A one-dimensional cluster A₂BC with contact forces

The real line holds two bosons A of mass 2, one particle B of mass 2 and one particle C of mass 9. H = Σpᵢ²/2mᵢ + Σgᵢⱼδ(xᵢ − xⱼ) over six pairs (ħ = 1), where g(AA) = −1, g(AB) = −1, g(AC) = −3 and g(BC) = −2. Is A₂BC stable, and where is the bottom E of its spectrum?

Decimal bounds, including those on the margin of stability, are rounded outwards (lower ones down, upper ones up). Percentages come from the printed bounds.

A pair of reduced mass μ has the cusp exp(−κ|x|), with κ = −μg: κ(AA) = 1 × 1 = 1, κ(AB) = 1 × 1 = 1, κ(AC) = 3 × 18/11 = 54/11 and κ(BC) = 2 × 18/11 = 36/11. So A₂ is bound at −½ × 1 × 1 = −1/2, AB is bound at −½ × 1 × 1 = −1/2, AC is bound at −½ × 54/11 × 3 = −81/11 and BC is bound at −½ × 36/11 × 2 = −36/11.

Hall–Post: the internal kinetic energy is the sum of the pairs' relative ones with weights (mᵢ + mⱼ)/15, and each weight divides that pair's energy. That gives E ≥ −(1/2)/(4/15) − 2 × (1/2)/(4/15) − 2 × (81/11)/(11/15) − (36/11)/(11/15) = −2655/88 ≥ −30.1705.

Barta: E is at least the least Hψ/ψ of any positive ψ. The product ψ of the six cusps cancels every δ, and decays in each gap at the rate a = Σκ of the pairs spanning it. With vᵢ = −∂ᵢ ln ψ/mᵢ, the six orderings up to reflection have
ordering | a | v | Hψ/ψ = −Σ½mv² | probability
AABC | 76/11, 130/11, 144/11 | −38/11, −27/11, −7/11, 16/11 | −1444/121 − 729/121 − 49/121 − 1152/121 = −3374/121 | 0.0889
AACB | 76/11, 130/11, 58/11 | −38/11, −27/11, 8/11, 29/11 | −1444/121 − 729/121 − 288/121 − 841/121 = −3302/121 | 0.2208
ABAC | 76/11, 112/11, 144/11 | −38/11, −18/11, −16/11, 16/11 | −1444/121 − 324/121 − 256/121 − 1152/121 = −3176/121 | 0.1032
ABCA | 76/11, 112/11, 76/11 | −38/11, −18/11, 4/11, 38/11 | −1444/121 − 324/121 − 72/121 − 1444/121 = −3284/121 | 0.1956
ACAB | 76/11, 112/11, 58/11 | −38/11, −4/11, 27/11, 29/11 | −1444/121 − 72/121 − 729/121 − 841/121 = −3086/121 | 0.2563
BAAC | 58/11, 112/11, 144/11 | −29/11, −27/11, −16/11, 16/11 | −841/121 − 729/121 − 256/121 − 1152/121 = −2978/121 | 0.1352
The least value, in AABC, proves E ≥ −3374/121 ≥ −27.8843. The probabilities go as 1/Πa, and averaging with their unrounded values gives E ≤ −26.3859.

The v need not be a gradient. Squaring ∂ᵢ + mᵢvᵢ proves E ≥ −max Σ½mv² whenever the separation speeds of two neighbours, before and after their exchange, add up to at least −2g: 2 for AA, 2 for AB, 6 for AC and 4 for BC. The optimum rounds to this, with v reversed and negated in mirror images.
ordering | v | Σ½mv²
AABC | −3.37, −2.37, −0.64, 1.41 | 26.32985
AACB | −3.39, −2.39, 0.7, 2.65 | 26.4317
ABAC | −3.39, −1.74, −1.47, 1.47 | 26.40465
ABCA | −3.38, −1.64, 0.36, 3.42 | 26.3936
ACAB | −3.43, −0.41, 2.5, 2.76 | 26.38895
BAAC | −2.82, −2.47, −1.47, 1.51 | 26.47465
In ACAB, for instance, AC has 3.02 + 2.98 = 6 with CAAB, CA has 2.91 + 3.09 = 6 with AACB and AB has 0.26 + 1.74 = 2 with ACBA. Hence E ≥ −26.47465.

For an upper bound, let the rate in a gap depend freely on the two groups that it separates: a = 6.8 for A–ABC, 5.4 for B–A₂C, 13.2 for C–A₂B, 11.7 for A₂–BC and 10.3 for AB–AC.
ordering | probability | v | Σ½mv² | contacts Σga
AABC | 0.0910 | −3.4, −2.45, −0.75, 22/15 | 27.81 | −6.8 − 11.7 − 26.4 = −44.9
AACB | 0.2224 | −3.4, −2.45, 0.7, 2.7 | 27.06 | −6.8 − 35.1 − 10.8 = −52.7
ABAC | 0.1033 | −3.4, −1.75, −1.45, 22/15 | 26.41 | −6.8 − 10.3 − 39.6 = −56.7
ABCA | 0.2006 | −3.4, −1.75, 7/18, 3.4 | 26.86 | −6.8 − 20.6 − 20.4 = −47.8
ACAB | 0.2526 | −3.4, −7/18, 2.45, 2.7 | 25.53 | −20.4 − 30.9 − 5.4 = −56.7
BAAC | 0.1301 | −2.7, −2.45, −1.45, 22/15 | 25.08 | −5.4 − 10.3 − 39.6 = −55.3
The unrounded entries give E ≤ −26.3935, and sums of 3, 8 and 24 such functions, with identical particles told apart and then symmetrized, give −26.3963, −26.3987 and −26.3993 (0.86 s).

Against E ≤ −26.3993, relative gaps are 14% for Hall–Post, 5.6% for Barta and 0.027% for the unrounded v, whose bound is −26.4064 (20 ms). Uncertified, the optimum's multipliers (and the trial state) give probability 0.248 (0.251) to ACAB, 0.226 (0.224) to AACB and 0.202 (0.200) to ABCA, the trial state's three likeliest orderings, while ⟨δ⟩ is 3.49 (3.49) for AA, 3.15 (3.14) for AB, 5.70 (5.69) for AC and 4.42 (4.44) for BC.

The same bound on the fragments gives thresholds of at least −17.7032 for B + A₂C, at least −13.0918 for A + ABC, −173/22 for AB + AC, −83/22 for A₂ + BC and −2 for C + A₂B. So A₂BC is stable, by at least 8.6961, or about 33% of |E|.